H₄³⁺ as a kite: a two-sided bound from Temple's inequality, with the next level bounded by Sturmians

An electron moves around these fixed nuclei, with positions (x, y, z) in bohr:
  1: charge 1 at (1.89, 0, 0)
  2: charge 1 at (−1.35, 0, 0)
  3: charge 1 at (−0.27, 1.08, 0)
  4: charge 1 at (−0.27, −1.08, 0)
E is the ground-state energy. In atomic units, without the constant repulsion between the nuclei, H = −∇²/2 + V, where V is the sum over the nuclei of −(charge)/(distance from the nucleus). Write Δ for ∇².
A variational calculation with many Gaussians gives E ≈ −2.2869 (computed). It guides the search, but the proof does not rely on it. The task is to bound E from both sides, without a basis set. Proved bounds are rounded outwards at each step, and the window comes from the printed bounds.

Let E₁ be the next level among states that are even in y and z, as the lowest one is. On these states (H − E)(H − E₁) ≥ 0, as no level lies between. For a trial state with mean ⟨H⟩ < E₁ and variance σ² = ⟨H²⟩ − ⟨H⟩², that gives
  ⟨H⟩ − σ²/(E₁ − ⟨H⟩) ≤ E ≤ ⟨H⟩ (Temple's inequality).
E₁ may be replaced by a proved lower bound that is still above ⟨H⟩, but not by a variational estimate, which is too high. So first bound E₁ from below.

Let T = (k² − ∇²)/2. By the Birman–Schwinger principle, H has as many levels below −k²/2 as −kT⁻¹V has eigenvalues above k. For one nucleus of charge Z, that operator's eigenvalues are Z/n, and its eigenfunctions are the Sturmians of shell n, which are hydrogen-like orbitals that all have the exponent k. Keep the shells n ≤ N on each nucleus, and raise its other eigenvalues to Z/(N + 1). In the inner product ⟨f|T|g⟩, that gives
  −kT⁻¹V ≤ C + F,
where the number C is the sum of Z/(N + 1) over the nuclei, and F is the sum of Z(1/n − 1/(N + 1)) times the projection on each shell that is kept. F has finite rank, so its eigenvalues are those of a small matrix of the Sturmians' overlaps. These are polynomials times exponentials, such as (1 + kR) exp(−kR) for two 1s Sturmians a distance R apart. If C plus F's second largest eigenvalue on these states is at most k, then E₁ ≥ −k²/2. Each step tries one more shell on each group of nuclei, up to N = 3, and keeps the best if it gains enough. Here are the smallest such k, rounded up, as shells are added, where N is listed for the groups of nuclei {1}, {2} and {3, 4}:
  N | size of the matrix | C | k | F's two largest eigenvalues | −k²/2, rounded down
  1, 1, 1 | 3 | 2.000 | 2.5 | 0.584, 0.500 | −3.13
  2, 1, 1 | 5 | 1.833 | 2.43 | 0.669, 0.590 | −2.96
  1, 2, 1 | 5 | 1.833 | 2.35 | 0.728, 0.516 | −2.77
  1, 1, 2 | 6 | 1.667 | 2.18 | 0.800, 0.513 | −2.38 (kept)
  2, 1, 2 | 8 | 1.500 | 2.17 | 0.817, 0.668 | −2.36
  1, 2, 2 | 8 | 1.500 | 2.09 | 0.945, 0.590 | −2.19 (kept)
  1, 1, 3 | 12 | 1.500 | 2.1 | 0.953, 0.590 | −2.21
  2, 2, 2 | 10 | 1.333 | 2.02 | 0.984, 0.683 | −2.05
  1, 3, 2 | 12 | 1.417 | 2.07 | 1.027, 0.652 | −2.15
  1, 2, 3 | 14 | 1.333 | 2.01 | 1.114, 0.672 | −2.03 (kept)
  2, 2, 3 | 16 | 1.167 | 1.93 | 1.166, 0.762 | −1.87 (kept)
  1, 3, 3 | 18 | 1.250 | 1.99 | 1.199, 0.737 | −1.99
  3, 2, 3 | 20 | 1.083 | 1.92 | 1.209, 0.828 | −1.85
  2, 3, 3 | 20 | 1.083 | 1.9 | 1.258, 0.809 | −1.81 (kept)
  3, 3, 3 | 24 | 1.000 | 1.87 | 1.314, 0.869 | −1.75 (kept)
At k = 1.87, the condition was verified in interval arithmetic, which proves E₁ ≥ −1.75.

Terms that are alike share a coefficient, and are written as sums:
  Σ is over all the nuclei
  Σ_A is over nucleus 1
  Σ_B is over nucleus 2
  Σ_C is over nuclei 3 and 4
  Σ_K is over the pairs (2, 3) and (2, 4), 1.5 apart
  Σ_L is over the pair (3, 4), 2.2 apart
  Σ_M is over the pairs (1, 3) and (1, 4), 2.4 apart
  Σ_N is over the pair (1, 2), 3.2 apart
  Σ_T is over the triple (2, 3, 4)
Inside a sum, a, b and d are the electron's distances from the first, second and third nucleus. So |∇a| = 1 and Δa = 2/a, and c = ∇a·∇b is the cosine of the angle between the directions to the two nuclei. Also r² = x² + y² + z².

Now take ψ = P, with P a combination of Slater-like functions, so that Hψ = VP − ΔP/2. The variance is the mean square of Hψ/ψ − ⟨H⟩, the deviation of the local energy. The tables of regions show where that is large, but do not steer the search. Each round scans a fixed list of functions, with exponents and constants sized from the variational calculation, skipping any that are nearly combinations of those in use. Of the candidates that do not raise ⟨H⟩ too far, it keeps the one that gives the least σ². The others shown are sampled afterwards, favouring a low σ² or ⟨H⟩ but leaving out near-ties with the one kept. These rounds are only computed, and the last state is then treated rigorously.

Using the computed E, draw an exponent at random near 0.9√(−2E), and round it. Start with equal orbitals on all the nuclei, P = Σ(exp(−1.8a)).
Then ⟨H⟩ ≈ −2.10 and σ² ≈ 1.1. Temple's correction is about 1.1/0.35 ≈ 3.1.

Round 1. The variance comes from these regions:
  region | probability | share of σ² | mean deviation there
  within 0.5 of nucleus 1 | 5% | 30% | 1.9
  within 0.5 of nucleus 2 | 6% | 16% | 0.7
  within 0.5 of nucleus 3 or 4 | 11% | 37% | 1.0
  in between | 76% | 17% | −0.3
  over 2 from every nucleus | 2% | under 0.5% | −0.12
Some of the candidates have these Laplacians:
  f = Σ_K(exp(−0.9a − 0.9b)), Δf = Σ_K((−1.8/a − 1.8/b + 1.62(1 + c)) exp(−0.9a − 0.9b)).
  f = Σ_A(a² exp(−3a)), Δf = Σ_A((6 − 18a + 9a²) exp(−3a)).
  f = exp(−1.8√(3 + r²)), Δf = (3.24r²/(3 + r²) + 1.8r²/((3 + r²)√(3 + r²)) − 5.4/√(3 + r²)) exp(−1.8√(3 + r²)).
  f = Σ_N((a − b) exp(−1.8a)), Δf = Σ_N((2/a − 2/b − 7.2 + 3.6b/a + 3.24a − 3.24b + 3.6c) exp(−1.8a)).
  f = x exp(−1.8√(3 + r²))/(3 + r²), Δf = (−9x/((3 + r²)√(3 + r²)) − 10x/(3 + r²)² + 3.24r²x/(3 + r²)² + 9r²x/((3 + r²)²√(3 + r²)) + 8r²x/(3 + r²)³) exp(−1.8√(3 + r²)).
With the coefficients that minimize σ² for each of the 90 candidates, the results include:
  function | its coefficient | ⟨H⟩ | σ²
  Σ_T((a + b + d) exp(−0.6a − 0.6b − 0.6d)) | 2.3 | −2.239 | 0.103
  Σ_K(exp(−0.9a − 0.9b)) | 12 | −2.253 | 0.0534
  Σ_A(a² exp(−3a)) | 3.6 | −2.032 | 0.729
  exp(−1.8√(3 + r²)) | 25 | −2.229 | 0.0917
  Σ_N((a − b) exp(−1.8a)) | 0.21 | −2.191 | 0.854
  x exp(−1.8√(3 + r²))/(3 + r²) | −51 | −2.041 | 1.00
Keep Σ_K(exp(−0.9a − 0.9b)). Rounded, P = Σ(exp(−1.8a)) + 10 Σ_K(exp(−0.9a − 0.9b)).
Then ⟨H⟩ ≈ −2.25 and σ² ≈ 0.055. Temple's correction is about 0.055/0.50 ≈ 0.11.

Round 2. The variance comes from these regions:
  region | probability | share of σ² | mean deviation there
  within 0.5 of nucleus 1 | under 0.5% | 13% | 1.1
  within 0.5 of nucleus 2 | 9% | 10% | 0.18
  within 0.5 of nucleus 3 or 4 | 8% | 6% | −0.01
  in between | 81% | 70% | −0.02
  over 2 from every nucleus | 2% | 1% | 0.07
Some of the candidates have these Laplacians:
  f = Σ_K((b² − a²) exp(−3b)), Δf = Σ_K((6a²/b − 18b − 9a² + 12ac + 9b²) exp(−3b)).
  f = Σ_C(a exp(−3a)), Δf = Σ_C((2/a − 12 + 9a) exp(−3a)).
  f = Σ_M(exp(−0.9a − 0.9b)), Δf = Σ_M((−1.8/a − 1.8/b + 1.62(1 + c)) exp(−0.9a − 0.9b)).
  f = Σ_B(a² exp(−6a)), Δf = Σ_B((6 − 36a + 36a²) exp(−6a)).
  f = Σ_N(ab exp(−1.5a − 1.5b)), Δf = Σ_N((2a/b + 2b/a − 6a − 6b + 2c + 4.5ab − 3ac − 3bc + 4.5abc) exp(−1.5a − 1.5b)).
With the coefficients that minimize σ² for each of the 89 candidates, the results include:
  function | its coefficient | ⟨H⟩ | σ²
  Σ_K((b² − a²) exp(−3b)) | −0.14 | −2.2524 | 0.0509
  Σ_C(a exp(−3a)) | no gain (meaning under about 1%)
  Σ_M(exp(−0.9a − 0.9b)) | 6.5 | −2.2747 | 0.0273
  exp(−1.8√(3 + r²)) | 19 | −2.2811 | 0.0196
  Σ_B(a² exp(−6a)) | no gain
  Σ_N(ab exp(−1.5a − 1.5b)) | 28 | −2.2805 | 0.0166
Keep Σ_N(ab exp(−1.5a − 1.5b)). Rounded, P = Σ(exp(−1.8a)) + 5 Σ_K(exp(−0.9a − 0.9b)) + 30 Σ_N(ab exp(−1.5a − 1.5b)).
Then ⟨H⟩ ≈ −2.281 and σ² ≈ 0.017. Temple's correction is about 0.017/0.53 ≈ 0.032.

Round 3. The variance comes from these regions:
  region | probability | share of σ² | mean deviation there
  within 0.5 of nucleus 1 | 1% | 13% | 0.3
  within 0.5 of nucleus 2 | 6% | 14% | −0.02
  within 0.5 of nucleus 3 or 4 | 8% | 14% | −0.08
  in between | 83% | 58% | 0.01
  over 2 from every nucleus | 2% | 1% | 0.03
Some of the candidates have these Laplacians:
  f = Σ_M(ab exp(−3a − 3b)), Δf = Σ_M((2a/b + 2b/a − 6a(2 + c) − 6b(2 + c) + 2c + 18ab(1 + c)) exp(−3a − 3b)).
  f = x² exp(−3√(3 + r²)), Δf = (2 + 9r²x²/(3 + r²) + 3r²x²/((3 + r²)√(3 + r²)) − 21x²/√(3 + r²)) exp(−3√(3 + r²)).
  f = Σ_M((a² − b²) exp(−6a)), Δf = Σ_M((−36a + 12b²/a + 36a² − 36b² + 24bc) exp(−6a)).
  f = Σ_B(a² exp(−1.8a)), Δf = Σ_B((6 − 10.8a + 3.24a²) exp(−1.8a)).
  f = Σ_M(b exp(−1.8a)), Δf = Σ_M((2/b − 3.6b/a + 3.24b − 3.6c) exp(−1.8a)).
  f = Σ_L(b exp(−1.8a) + a exp(−1.8b)), Δf = Σ_L((2/b − 3.6b/a + 3.24b − 3.6c) exp(−1.8a) + (2/a − 3.6a/b + 3.24a − 3.6c) exp(−1.8b)).
With the coefficients that minimize σ² for each of the 88 candidates, the results include:
  function | its coefficient | ⟨H⟩ | σ²
  Σ_M(ab exp(−3a − 3b)) | 39 | −2.2803 | 0.0159
  x² exp(−3√(3 + r²)) | −53 | −2.2835 | 0.0122
  Σ_M((a² − b²) exp(−6a)) | no gain
  Σ_B(a² exp(−1.8a)) | no gain
  Σ_M(b exp(−1.8a)) | −0.066 | −2.2827 | 0.0135
  Σ_L(b exp(−1.8a) + a exp(−1.8b)) | no gain
Keep x² exp(−3√(3 + r²)). Rounded, P = Σ(exp(−1.8a)) + 5 Σ_K(exp(−0.9a − 0.9b)) + 30 Σ_N(ab exp(−1.5a − 1.5b)) − 50x² exp(−3√(3 + r²)).
Then ⟨H⟩ ≈ −2.283 and σ² ≈ 0.012. Temple's correction is about 0.012/0.53 ≈ 0.023.

Round 4. The variance comes from these regions:
  region | probability | share of σ² | mean deviation there
  within 0.5 of nucleus 1 | 1% | 24% | 0.4
  within 0.5 of nucleus 2 | 6% | 8% | −0.01
  within 0.5 of nucleus 3 or 4 | 8% | 14% | −0.04
  in between | 83% | 53% | within ±0.005
  over 2 from every nucleus | 2% | 1% | 0.04
Some of the candidates have these Laplacians:
  f = Σ_M(b² exp(−1.8a)), Δf = Σ_M((6 − 3.6b²/a + 3.24b² − 7.2bc) exp(−1.8a)).
  f = Σ_N(a exp(−1.8b)), Δf = Σ_N((2/a − 3.6a/b + 3.24a − 3.6c) exp(−1.8b)).
  f = Σ_C(exp(−1.8a)/(3 + a)), Δf = Σ_C((−3.6/(a(3 + a)) + 3.24/(3 + a) − 2/(a(3 + a)²) + 3.6/(3 + a)² + 2/(3 + a)³) exp(−1.8a)).
  f = Σ_N(exp(−0.36a − 1.44b)), Δf = Σ_N((−0.72/a − 2.88/b + 0.1296(17 + 8c)) exp(−0.36a − 1.44b)).
With the coefficients that minimize σ² for each of the 87 candidates, the results include:
  function | its coefficient | ⟨H⟩ | σ²
  Σ_M(b² exp(−1.8a)) | −0.028 | −2.2851 | 0.00812
  Σ_M(b exp(−1.8a)) | −0.070 | −2.2849 | 0.00878
  Σ_N(a exp(−1.8b)) | 0.065 | −2.2832 | 0.0112
  Σ_C(exp(−1.8a)/(3 + a)) | no gain
  Σ_N(exp(−0.36a − 1.44b)) | 1.0 | −2.2833 | 0.0108
Keep Σ_M(b² exp(−1.8a)). Rounded, P = Σ(exp(−1.8a)) + 4.5 Σ_K(exp(−0.9a − 0.9b)) + 28 Σ_N(ab exp(−1.5a − 1.5b)) − 50x² exp(−3√(3 + r²)) − 0.03 Σ_M(b² exp(−1.8a)).
Then ⟨H⟩ ≈ −2.285 and σ² ≈ 0.0082. Temple's correction is about 0.0082/0.54 ≈ 0.015.

Round 5. The variance comes from these regions:
  region | probability | share of σ² | mean deviation there
  within 0.5 of nucleus 1 | under 0.5% | 14% | within ±0.05
  within 0.5 of nucleus 2 | 7% | 6% | 0.01
  within 0.5 of nucleus 3 or 4 | 9% | 26% | within ±0.005
  in between | 82% | 51% | within ±0.005
  over 2 from every nucleus | 2% | 3% | 0.04
Some of the candidates have these Laplacians:
  f = Σ_K((a² − b²) exp(−3a)), Δf = Σ_K((−18a + 6b²/a + 9a² − 9b² + 12bc) exp(−3a)).
  f = Σ_K(ab exp(−3a − 3b)), Δf = Σ_K((2a/b + 2b/a − 6a(2 + c) − 6b(2 + c) + 2c + 18ab(1 + c)) exp(−3a − 3b)).
  f = Σ_M(ab exp(−0.9a − 0.9b)), Δf = Σ_M((2a/b + 2b/a − 1.8a(2 + c) − 1.8b(2 + c) + 2c + 1.62ab(1 + c)) exp(−0.9a − 0.9b)).
  f = Σ_K(exp(−1.8b)/(3 + a)), Δf = Σ_K((−3.6/(b(3 + a)) + 3.24/(3 + a) − 2/(a(3 + a)²) + 3.6c/(3 + a)² + 2/(3 + a)³) exp(−1.8b)).
  f = Σ_M(a² exp(−1.8b)), Δf = Σ_M((6 − 3.6a²/b + 3.24a² − 7.2ac) exp(−1.8b)).
With the coefficients that minimize σ² for each of the 86 candidates, the results include:
  function | its coefficient | ⟨H⟩ | σ²
  Σ_K((a² − b²) exp(−3a)) | −0.012 | −2.2851 | 0.00785
  Σ_K(ab exp(−3a − 3b)) | −2.5 | −2.2850 | 0.00802
  Σ_M(exp(−0.9a − 0.9b)) | 1.8 | −2.2856 | 0.00537
  Σ_M(ab exp(−0.9a − 0.9b)) | 0.073 | −2.2852 | 0.00788
  Σ_K(exp(−1.8b)/(3 + a)) | −0.71 | −2.2850 | 0.00712
  Σ_M(a² exp(−1.8b)) | −0.030 | −2.2853 | 0.00584
Keep Σ_M(exp(−0.9a − 0.9b)). Rounded, P = Σ(exp(−1.8a)) + 5.6 Σ_K(exp(−0.9a − 0.9b)) + 24 Σ_N(ab exp(−1.5a − 1.5b)) − 80x² exp(−3√(3 + r²)) − 0.03 Σ_M(b² exp(−1.8a)) + 2 Σ_M(exp(−0.9a − 0.9b)).
Then ⟨H⟩ ≈ −2.285 and σ² ≈ 0.0055. Temple's correction is about 0.0055/0.54 ≈ 0.010.
In one more round, the best candidate cuts σ² by less than 13%, so stop here.

For the last state kept, integration with interval arithmetic on boxes, with separate bounds at the nuclei and far away, gives −2.2860 ≤ ⟨H⟩ ≤ −2.2845 and σ² ≤ 0.00556. Temple's correction is at most 0.00556/0.534 ≤ 0.0105, which proves −2.2965 ≤ E ≤ −2.2845, a window of 0.012.